¹⁰⁶Sn in the d5/2–g7/2–s1/2–d3/2–h11/2 shell model with a Gaussian force, spin 2

¹⁰⁶Sn is modelled as six neutrons outside an inert ¹⁰⁰Sn core, in the finite basis of the orbits 1d5/2, 0g7/2, 2s1/2, 1d3/2 and 0h11/2 at ε = 0, 0.2, 2.4, 2.6 and 3 MeV. They interact only through the force v exp(−r₁₂²/(0.8 b)²), for oscillator orbitals of length b, with v = −40 MeV in spin singlets and 8 MeV in triplets. Bound E, the lowest of the 3,995 levels with spin I = 2 and either parity.

Bounds are rounded outwards (lower ones down, upper ones up). Gaps come from the printed numbers, and each set of other percentages is rounded to sum to 100%, counting any unlisted rest.

Some diagonal elements of the interaction V, in MeV:
d5/2–d5/2, J = 0, 2, 4: −1.25, −0.35, −0.15
d5/2–g7/2, J = 1…6: 0.21, 0.06, 0.05, −0.11, −0.01, −0.52
d5/2–s1/2, J = 2, 3: −0.68, 0.13
g7/2–g7/2, J = 0, 2, 4, 6: −1.12, −0.39, −0.17, −0.07
g7/2–s1/2, J = 3, 4: 0.09, −0.26
s1/2–s1/2, J = 0: −1.29
Between J = 0 pairs in d5/2, g7/2, s1/2, d3/2, h11/2, V ≈ [−1.25, −0.56, −0.50, −1.15, −0.62; −0.56, −1.12, −0.24, −0.40, −1.41; −0.50, −0.24, −1.29, −0.41, −0.30; −1.15, −0.40, −0.41, −0.78, −0.56; −0.62, −1.41, −0.30, −0.56, −1.28].

Average over all determinants of (d5/2)⁶. Pair counts times means of the unrounded V are 15·(−0.288) for d5/2–d5/2. With Σε = 0, this centroid, taken without regard to spin, is −4.32.

H is the sum over 15 pairs of V + (ε₁ + ε₂)/5, whose lowest eigenvalues are at least −3.181 (J = 0⁺), −1.565 (J = 2⁺), −1.012 (J = 0⁺) and −0.935 (J = 4⁺). So E ≥ 15·(−3.181) ≥ −47.72. By Yang's bound one pair state holds at most 6·28/(2·32) = 21/8 pairs, so filling the multiplets gives E ≥ (21/8)·(−3.181) + (99/8)·(−1.565) ≥ −27.72.

Minimizing ⟨H⟩ over two-body density matrices that obey necessary conditions gives a lower bound. Coupled to good angular momentum, the matrix has 160 entries, with ⟨I²⟩ = 6 (which fixes the spin only on average). D, Q and G require ⟨O†O⟩ ≥ 0 for O = aa, a†a† and a†a, and T1 and T2 require ⟨O†O + OO†⟩ ≥ 0 for a†a†a† and a†a†a, in blocks labelled by the rank and parity of O. Where a row's optimum clearly violates a block not yet imposed, one is named.
conditions | blocks, largest size | E ≥ | gap | violated eigenvalue | time
D | 17, 9 | −35.30 | 808% | G(1⁺): −1.2 | 50 ms
DQ | 34, 9 | −35.30 | 808% | G(1⁺): −1.2 | 70 ms
DG | 37, 14 | −7.00 | 46% | T2(3/2⁺): −0.055 | 0.1 s
DQG | 54, 14 | −7.00 | 46% | T2(3/2⁺): −0.055 | 0.2 s
+T1 | 81, 37 | −7.00 | 46% | T2(3/2⁺): −0.055 | 0.9 s
+T2 | 112, 118 | −6.84 | 41% | – | 15 s
From above, diagonalization in the better parity sector (29,325 states, 2 s) gives −5.31. So −6.84 ≤ E ≤ −5.31 MeV, with the lower bound from the +T2 row, whose own certificate isn't printed. Gaps to that upper bound are shares of 3.71 MeV, the depth of V's lowest eigenvalue.

In the trial state, the DQG certificate's squares make up its gap of 1.69 MeV (G 90%, D 10%). Of its 20 G blocks, these matter most. Listed, from unrounded values, are the lowest eigenvalue at the DQ optimum, the MeV lost if the block is dropped, its squares' value in the trial state, and the main transitions in its leading square.
block | eigenvalue | loss | value | transitions
(1⁺) | −1.23 | 5.8 | 0.21 | 32% h11/2→h11/2, 22% d3/2→d5/2, 13% d5/2→d5/2
(3⁺) | −1.23 | 1.1 | 0.57 | 44% h11/2→h11/2, 22% d5/2→d5/2, 20% s1/2→d5/2
(2⁻) | −0.48 | 0.18 | 0.06 | 93% h11/2→g7/2, 7% g7/2→h11/2
(5⁺) | −1.23 | 0.12 | 0.25 | 92% h11/2→h11/2
(2⁺) | −1.10 | 0.092 | 0.14 | 35% d3/2→d5/2, 23% s1/2→d5/2, 13% d3/2→g7/2
(3⁻) | −0.33 | 0.060 | 0.03 | 55% h11/2→d5/2, 40% h11/2→g7/2
(4⁻) | −0.31 | 0.050 | 0.05 | 38% h11/2→g7/2, 32% h11/2→d3/2, 14% h11/2→d5/2
(4⁺) | −0.99 | 0.026 | 0.12 | 33% d3/2→d5/2, 24% s1/2→g7/2, 16% g7/2→d5/2

The orbits' occupations (uncertified), and the number of pairs in the fullest J = 0 state:
optimum | d5/2 | g7/2 | s1/2 | d3/2 | h11/2 | pairs
DQ | 1.85 | 1.66 | 0.49 | 0.81 | 1.19 | 11.01
DQG | 3.13 | 2.28 | 0.09 | 0.23 | 0.28 | 2.18
+T1 | 3.13 | 2.28 | 0.09 | 0.23 | 0.28 | 2.18
+T2 | 3.15 | 2.28 | 0.08 | 0.21 | 0.28 | 2.16
diagonalization | 2.97 | 2.54 | 0.10 | 0.21 | 0.17 | 1.22

The lowest level of each of these spins, with the same H, has these two lower bounds and upper bound:
I | DQG | +T2 | E ≤
0 | −7.04 | −6.88 | −6.85
2 | −7.00 | −6.84 | −5.31
4 | −6.88 | −6.63 | −4.91
6 | −6.68 | −6.27 | −5.01
8 | −6.37 | −5.76 | −3.81
10 | −5.90 | −5.08 | −3.67
Above the I = 0 level, I = 2 lies at 0.01 to 1.57, I = 6 lies at 0.58 to 1.87 and I = 4 lies at 0.22 to 1.97 MeV, and I = 8 and 10 lie above it too. A mixture of the I = 0 and 10 trial states has the same ⟨I²⟩ as I = 2 and an energy of at most −6.67, so no further positivity condition could lift that spin's bound above that energy.